Bounds on H₆⁴⁺ (regular octahedron, R = 2 bohr) carried over from other molecules

Two electrons move in the continuum around fixed nuclei: H(1) and H(2) are the poles of a regular octahedron with every edge R, and H(3), H(4), H(5) and H(6) go round its equator, where R = 2. In atomic units Ĥ = h₁ + h₂ + 1/r₁₂, with h = −∇²/2 − 1/r_H(1) − 1/r_H(2) − 1/r_H(3) − 1/r_H(4) − 1/r_H(5) − 1/r_H(6). Energies omit the nuclear repulsion, 12·1/2 + 3·1/2.828 ≈ 7.061. The point group is Oh, with H(1) at (0, 1.41, 0) and the others placed by symmetry. How well do certified results for other charges and sizes bound the energy E of its lowest singlet and triplet, with no new integral?

Bounds are rounded outwards (lower ones down, upper ones up), with L/κ and its weighted sum rounded down and the cost of missing charge up. Percentages come from the printed numbers.

Let another molecule have the certified lower bound L, and fit on some of these centres when enlarged κ times. Scaling gives κT − ΣZ/r + 1/r₁₂ ≥ L/κ with its charges Z, where T is the kinetic energy. Averaging over equivalent placings shares those charges out. From a library of solved molecules of comparable charge and size, a linear program picks some, with weights w that use no more repulsion than Ĥ has (Σw ≤ 1), and leave a share t = 1 − Σwκ ≥ 0 of T. If charges totalling z are missing once w is rounded down, they and tT are bounded like a hydrogenic atom, which costs z²/t for singlets and 5z²/(8t) for triplets. Then E is at least Σ wL/κ less that cost. Each row names a molecule, its charges and the centres that it is put on, and κ is the first two centres' distance here over that in the molecule (rounded up if irrational).

singlets of diatomics | L | κ | Z at H(1) | L/κ | w
Li₂⁴⁺ (3, 3) on H(1), H(2) | −11.539 | 2.828427/2 ≈ 1.41422 | 1 | −8.160 | 0.121
Li₂⁴⁺ (3, 3) on H(1), H(2) | −10.670 | 2.828427/3 ≈ 0.94281 | 1 | −11.318 | 0.878
weighted sum |  | 0.9989078 | 0.999 | −10.9246 | 0.999

With z = 6·0.001 and t = 0.0010922, E ≥ −10.9246 − 0.0330 = −10.9576.

singlets of up to five centres | L | κ | Z at H(1) | L/κ | w
H₅³⁺ (1, 1, 1, 1, 1) on H(1), H(3), H(4), H(5), H(6) | −4.992 | 2/2 = 1 | 5/6 | −4.992 | 0.3
H₅³⁺ (1, 1, 1, 1, 1) on H(1), H(3), H(4), H(5), H(6) | −3.654 | 2/3 = 2/3 | 5/6 | −5.481 | 0.45
He₄H⁷⁺ (1, 2, 2, 2, 2) on H(1), H(3), H(4), H(5), H(6) | −15.513 | 2/1.25 = 1.6 | 1.5 | −9.696 | 0.25
weighted sum |  | 1 | 1 | −6.3881 | 1

No charge is missing, so E ≥ −6.3881.

singlets of up to six centres | L | κ | Z at H(1) | L/κ | w
He₄H₂⁸⁺ (2, 2, 2, 1, 2, 1) on H(1), H(2), H(3), H(4), H(5), H(6) | −17.361 | 2.828427/1.767767 ≈ 1.6 | 5/3 | −10.851 | 0.2
H₅³⁺ (1, 1, 1, 1, 1) on H(1), H(3), H(4), H(5), H(6) | −4.992 | 2/2 = 1 | 5/6 | −4.992 | 0.44
H₅³⁺ (1, 1, 1, 1, 1) on H(1), H(3), H(4), H(5), H(6) | −3.654 | 2/3 = 2/3 | 5/6 | −5.481 | 0.36
weighted sum |  | 1 | 1 | −6.3399 | 1

No charge is missing, so E ≥ −6.3399. From above, the library's best singlet trial function for this shape, that of He₄H₂⁸⁺ (2, 2, 2, 1, 2, 1) on H(1), H(2), H(3), H(4), H(5), H(6), with κ = 2.5, has T ≤ 6.320, 1/r₁₂ ≤ 1.465 and Σ1/r ≥ 3.275 at H(1)/H(2)/H(3)/H(5) and 3.010 at H(4)/H(6), so E ≤ 6.320/2.5² + (1.465 − 4·3.275 − 2·3.010)/2.5 ≤ −6.050.

triplets of diatomics | L | κ | Z at H(1) | L/κ | w
Li₂⁴⁺ (3, 3) on H(1), H(2) | −10.670 | 2.828427/3 ≈ 0.94281 | 1 | −11.318 | 0.787
BeLi⁵⁺ (4, 3) on H(1), H(2) | −15.518 | 2.828427/2 ≈ 1.41422 | 7/6 | −10.973 | 0.181
weighted sum |  | 0.99796529 | 5989/6000 | −10.8934 | 0.968

With z = 6·11/6000 and t = 0.00203471, E ≥ −10.8934 − 0.0372 = −10.9306.

triplets of up to five centres | L | κ | Z at H(1) | L/κ | w
H₅³⁺ (1, 1, 1, 1, 1) on H(1), H(3), H(4), H(5), H(6) | −4.488 | 2/2 = 1 | 5/6 | −4.488 | 0.44
H₅³⁺ (1, 1, 1, 1, 1) on H(1), H(3), H(4), H(5), H(6) | −3.428 | 2/3 = 2/3 | 5/6 | −5.142 | 0.36
He₅⁸⁺ (2, 2, 2, 2, 2) on H(1), H(3), H(4), H(5), H(6) | −16.246 | 2/1.25 = 1.6 | 5/3 | −10.154 | 0.2
weighted sum |  | 1 | 1 | −5.8567 | 1

No charge is missing, so E ≥ −5.8567.

triplets of up to six centres | L | κ | Z at H(1) | L/κ | w
He₄H₂⁸⁺ (2, 2, 2, 1, 2, 1) on H(1), H(2), H(3), H(4), H(5), H(6) | −15.976 | 2.828427/1.767767 ≈ 1.6 | 5/3 | −9.985 | 0.2
H₅³⁺ (1, 1, 1, 1, 1) on H(1), H(3), H(4), H(5), H(6) | −4.488 | 2/2 = 1 | 5/6 | −4.488 | 0.44
H₅³⁺ (1, 1, 1, 1, 1) on H(1), H(3), H(4), H(5), H(6) | −3.428 | 2/3 = 2/3 | 5/6 | −5.142 | 0.36
weighted sum |  | 1 | 1 | −5.8229 | 1

No charge is missing, so E ≥ −5.8229. From above, the library's best triplet trial function for this shape, that of He₄H₂⁸⁺ (2, 2, 2, 1, 2, 1) on H(1), H(2), H(3), H(4), H(5), H(6), with κ = 1.6, has T ≤ 5.201, 1/r₁₂ ≤ 0.732 and Σ1/r ≥ 2.291 at H(1)/H(2)/H(3)/H(5) and 1.786 at H(4)/H(6), so E ≤ 5.201/1.6² + (0.732 − 4·2.291 − 2·1.786)/1.6 ≤ −5.470.

Solving this system directly shows the losses. In brackets is each bound's distance from the direct upper bound, relative to the ionization energy (the ion's ground energy, from a separate trial function, less this level's upper bound: −3.387 + 6.131 = 2.744 for ¹A₁g, −3.387 + 5.534 = 2.147 for ³T₁u):

spin | direct enclosure | direct, without electron repulsion | carried lower bounds | carried upper bound
singlet | [−6.1313867, −6.1313252] | −6.774 (23%) | −10.9576 (176%), −6.3881 (9.4%), −6.3399 (7.6%) | −6.050 (3.0%)
triplet | [−5.5345362, −5.5344503] | −5.998 (22%) | −10.9306 (251%), −5.8567 (15%), −5.8229 (13%) | −5.470 (3.0%)

The carried bounds alone put the triplet at least 0.2271 above the singlet.